Weighted cluster bounds for the t–Jz model on the triangular tube at n = 7/9

Spin-½ electrons move on an infinite one-dimensional lattice with sites A, B and C in each cell, and the operators c are projected so that no site is doubly occupied. Each cell's bonds, with the far end's cell offset in brackets, are of two types:
  α (legs): A–A(1), B–B(1), C–C(1), with t = 1, Jz = 2
  β (rungs): A–B, A–C, B–C, with t = 0.5, Jz = 0.5
Each site has four bonds.

  H = Σ_bonds [−t T_ij + Jz(Sᶻ_i Sᶻ_j − (1/4) n_i n_j)],

with T_ij = Σ_σ (c†_iσ c_jσ + h.c.), n_i = n_i↑ + n_i↓ and S_i the spin at i. There are n = 7/9 electrons per site, or 7/3 per cell, with any magnetization, and e is the ground-state energy per site. How well do clusters of 2 to 10 sites bound e from below?

Bounds are rounded outwards (lower ones down, upper ones up), and a tiny safety margin can shift even round values. Unless stated otherwise, gaps and percentages come from the printed numbers.

Single bonds. Sharing each site's terms equally among its bonds writes H − μ Σ n_i, with μ = 1, as a sum of two-site operators h.
  α, 3 per cell: h = −T_12 + 2 Sᶻ_1 Sᶻ_2 − 0.5 n_1 n_2 − 0.25(n_1 + n_2). With N = 0 to 2 electrons the lowest levels are 0, −1.25 and −1.5.
  β, 3 per cell: h = −0.5 T_12 + 0.5 Sᶻ_1 Sᶻ_2 − 0.125 n_1 n_2 − 0.25(n_1 + n_2). The levels are 0, −0.75 and −0.75.
A cell has ⟨Σ n_i⟩ = 7/3, so e ≥ [3 × (−1.5) + 3 × (−0.75) + 1 × 7/3]/3 ≥ −1.4723.

Upper bounds come from trial states. Uncorrelated sites, filled at random, have energy −245/648. A Fermi sea with one fixed spin direction on each site in a doubled cell (a net spin of 0.07 per site, densities that differ by up to 0.61 on equivalent sites) gives e ≤ −0.9919. Matrix-product states of bond dimension 16 and 100 give e ≤ −1.0755 and −1.0776. A gap is the distance from a lower bound to −1.0776, relative to the energy −245/648 + 1.0776 ≈ 0.6995 gained over the uncorrelated sites.

Anderson's clusters. Averaging a ground state over the lattice's symmetries keeps its energy and gives equivalent terms equal means. All sites are equivalent. So if a cluster operator h has the same total coefficient, for each type of term, as one cell of H − μ Σ n_i, then 3e − (7/3)μ = ⟨h⟩, which is at least the lowest level λ of h over all sectors of particle number and Sᶻ. Each bound has its own best μ, and a cluster's means refer to a mixture of the lowest states of h with the right density. The table gives the lower bound on e when each total is shared equally, and when the shares are optimized. Sites are named by position, so B1 is site B of cell 1.
row | sites | shape | bonds | largest sector | equal weights | optimized | gap | seconds
(a) | A0 B0 A1 | path | 1α 1β | 6 | −1.3698 | −1.3612 | 41% | <0.1
(b) | A0 B0 A1 B1 | 4-ring | 2α 2β | 12 | −1.2446 | −1.2446 | 24% | <0.1
(c) | A0 B0 C0 A1 | triangle, one dangling site | 1α 3β | 12 | −1.3099 | −1.2801 | 29% | 0.1
(d) | A0 B0 A1 B1 A2 | 4-ring, one dangling site | 3α 2β | 30 | −1.2338 | −1.2101 | 19% | 0.3
(e) | A0 A1 B1 C1 A2 | triangle, two dangling sites | 2α 3β | 30 | −1.2825 | −1.1832 | 15% | 0.2
(f) | A0 B0 C0 A1 B1 C1 | two triangles, three 4-rings | 3α 6β | 90 | −1.2062 | −1.2062 | 18% | 0.1
(g) | A0 B0 A1 B1 C1 A2 | triangle, 4-ring, one dangling site | 3α 4β | 90 | −1.2439 | −1.1762 | 14% | 0.7
(h) | A0 B0 C0 A1 B1 C1 A2 | two triangles, three 4-rings, one dangling site | 4α 6β | 210 | −1.1923 | −1.1679 | 13% | 1
(i) | A0 B0 A1 B1 C1 A2 B2 | triangle, two 4-rings | 4α 5β | 210 | −1.1995 | −1.1577 | 11% | 0.9
(j) | A0 B0 C0 A1 B1 C1 A2 B2 | two triangles, four 4-rings | 5α 7β | 560 | −1.1796 | −1.1501 | 10% | 3
(k) | A0 B0 C0 A1 B1 C1 A2 B2 C2 | three triangles, six 4-rings | 6α 9β | 1680 | −1.1571 | −1.1385 | 8.7% | 4
(l) | A0 B0 C0 A1 B1 C1 A2 B2 C2 A3 | three triangles, six 4-rings, one dangling site | 7α 9β | 4200 | −1.1560 | −1.1319 | 7.8% | 25
With equal weights (e) and (g) each lose to some smaller cluster. Optimized, (j) with 8 sites beats every equal-weight row. At equal size, optimized (g) beats (f) and (i) beats (h) despite having fewer bonds.

Number the sites as listed, from 1. Row (a) has bonds α 13, β 12. Its optimized weights, at μ = 0.5, round to
  h = −3 T_13 − 1.5 T_12 + 6 Sᶻ_1 Sᶻ_3 + 1.5 Sᶻ_1 Sᶻ_2 − 1.5 n_1 n_3 − 0.375 n_1 n_2 − 0.75 n_1 − 0.75 n_2.
With 0, 1, 2, … electrons the lowest levels are about 0.00, −3.83, −5.250, −5.250. The proved minimum gives e ≥ [−5.2501 + 0.5 × 7/3]/3 ≥ −1.3612.

Row (d) has bonds α 13 24 35, β 12 34. Its optimized weights, at μ = −0.18, round to
  h = −1.35 T_13 − 0.75 T_24 − 0.9 T_35 − 0.58 T_12 − 0.92 T_34 + 2.52 Sᶻ_1 Sᶻ_3 + 1.11 Sᶻ_2 Sᶻ_4 + 2.37 Sᶻ_3 Sᶻ_5 + 0.29 Sᶻ_1 Sᶻ_2 + 1.21 Sᶻ_3 Sᶻ_4 − 0.53 n_1 n_3 − 0.32 n_2 n_4 − 0.65 n_3 n_5 − 0.015 n_1 n_2 − 0.36 n_3 n_4 − 0.21 n_1 − 0.18 n_2 + 0.47 n_3 − 0.05 n_4 + 0.51 n_5.
The levels are about 0.00, −1.92, −3.09, −3.210, −3.213, −3.210. The proved minimum gives e ≥ [−3.2126 − 0.18 × 7/3]/3 ≥ −1.2109. A separate certificate, not shown, has less rounded coefficients, and its own minimum over all particle numbers gives −1.2101.

Row (e) has bonds α 12 25, β 23 24 34. Its optimized weights, at μ = −0.17, round to
  h = −3(T_12 + T_25)/2 − 1.48(T_23 + T_24)/2 − 0.02 T_34 + 6(Sᶻ_1 Sᶻ_2 + Sᶻ_2 Sᶻ_5)/2 + 1.32(Sᶻ_2 Sᶻ_3 + Sᶻ_2 Sᶻ_4)/2 + 0.18 Sᶻ_3 Sᶻ_4 − 1.5(n_1 n_2 + n_2 n_5)/2 − 0.435(n_2 n_3 + n_2 n_4)/2 + 0.06 n_3 n_4 + 0.51(n_1 + n_5)/2 + 0.04 n_2 − 0.04(n_3 + n_4)/2.
The levels are about 0.00, −2.25, −3.156, −3.154, −3.153, −3.150. The proved minimum gives e ≥ [−3.1559 − 0.17 × 7/3]/3 ≥ −1.1842. A separate certificate with less rounded coefficients gives −1.1832.

Row (k) has bonds α 14 25 36 47 58 69, β 12 13 23 45 46 56 78 79 89. In its certificate, at μ = −0.36, h is the sum over rows of the coefficient times the average of the operators.
operators | equal share | mean at equal shares (uncertified) | optimized coefficient, rounded
T_ij on β bonds, total −1.5:
  T_12, T_13, T_23, T_78, T_79, T_89 | 2/3 | 0.22 | −0.59
  T_45, T_46, T_56 | 1/3 | 0.05 | −0.91
Sᶻ_i Sᶻ_j on β bonds, total 1.5:
  Sᶻ_1 Sᶻ_2, Sᶻ_1 Sᶻ_3, Sᶻ_2 Sᶻ_3, Sᶻ_7 Sᶻ_8, Sᶻ_7 Sᶻ_9, Sᶻ_8 Sᶻ_9 | 2/3 | −0.06 | −0.53
  Sᶻ_4 Sᶻ_5, Sᶻ_4 Sᶻ_6, Sᶻ_5 Sᶻ_6 | 1/3 | −0.04 | 2.03
n_i n_j on β bonds, total −0.375:
  n_1 n_2, n_1 n_3, n_2 n_3, n_7 n_8, n_7 n_9, n_8 n_9 | 2/3 | 0.58 | −0.015
  n_4 n_5, n_4 n_6, n_5 n_6 | 1/3 | 0.64 | −0.36
n_i, total 1.08:
  n_1, n_2, n_3, n_7, n_8, n_9 | 2/3 | 0.77 | 0.37
  n_4, n_5, n_6 | 1/3 | 0.80 | 0.71
The terms that leave no choice add −3(T_14 + T_25 + T_36 + T_47 + T_58 + T_69)/6 + 6(Sᶻ_1 Sᶻ_4 + Sᶻ_2 Sᶻ_5 + Sᶻ_3 Sᶻ_6 + Sᶻ_4 Sᶻ_7 + Sᶻ_5 Sᶻ_8 + Sᶻ_6 Sᶻ_9)/6 − 1.5(n_1 n_4 + n_2 n_5 + n_3 n_6 + n_4 n_7 + n_5 n_8 + n_6 n_9)/6.
The levels are about 0.00, −0.97, −1.75, −2.04, −2.30, −2.50, −2.574, −2.574, −2.576, −2.42. The proved minimum gives e ≥ [−2.5764 − 0.36 × 7/3]/3 = −1.1388. A separate certificate with less rounded coefficients gives −1.1385. Equal weights let ⟨T_12⟩ exceed ⟨T_45⟩ by 0.17, and the optimum brings both to about 0.13.

Reweighting (k) gains 0.0186, or 23% of its gap at equal weights. By the unrounded bounds of separate runs, reweighting only T_ij gives 65% of that gain, only Sᶻ_i Sᶻ_j gives 37%, only n_i n_j gives 8% and only n_i gives 7%. Reweighting all but T_ij gives 52%, all but Sᶻ_i Sᶻ_j gives 67%, all but n_i n_j gives 99% and all but n_i gives 99%.

The gap 0.0609 of (k) splits among the terms of H by the difference of their uncertified means:
term | coefficient per site | mean in the bound | in the best trial state | part of the gap
T_ij on α bonds | −1 | 0.41832 | 0.34408 | 0.0742
T_ij on β bonds | −0.5 | 0.12760 | 0.13300 | −0.0027
Sᶻ_i Sᶻ_j on α bonds | 2 | −0.13594 | −0.13691 | −0.0019
n_i n_j on α bonds | −0.5 | 0.56330 | 0.58428 | −0.0105
Sᶻ_i Sᶻ_j on β bonds | 0.5 | −0.05349 | −0.05270 | 0.0004
n_i n_j on β bonds | −0.125 | 0.60834 | 0.59816 | 0.0013
These approximate parts add up to 0.0608.

Result: −1.1319 ≤ e ≤ −1.0776, a gap of 7.8%. The lower bound comes from row (l), by a separate certificate that is not shown. The best mean-field energy found, −0.9919, is too high by 0.0857 to 0.1400.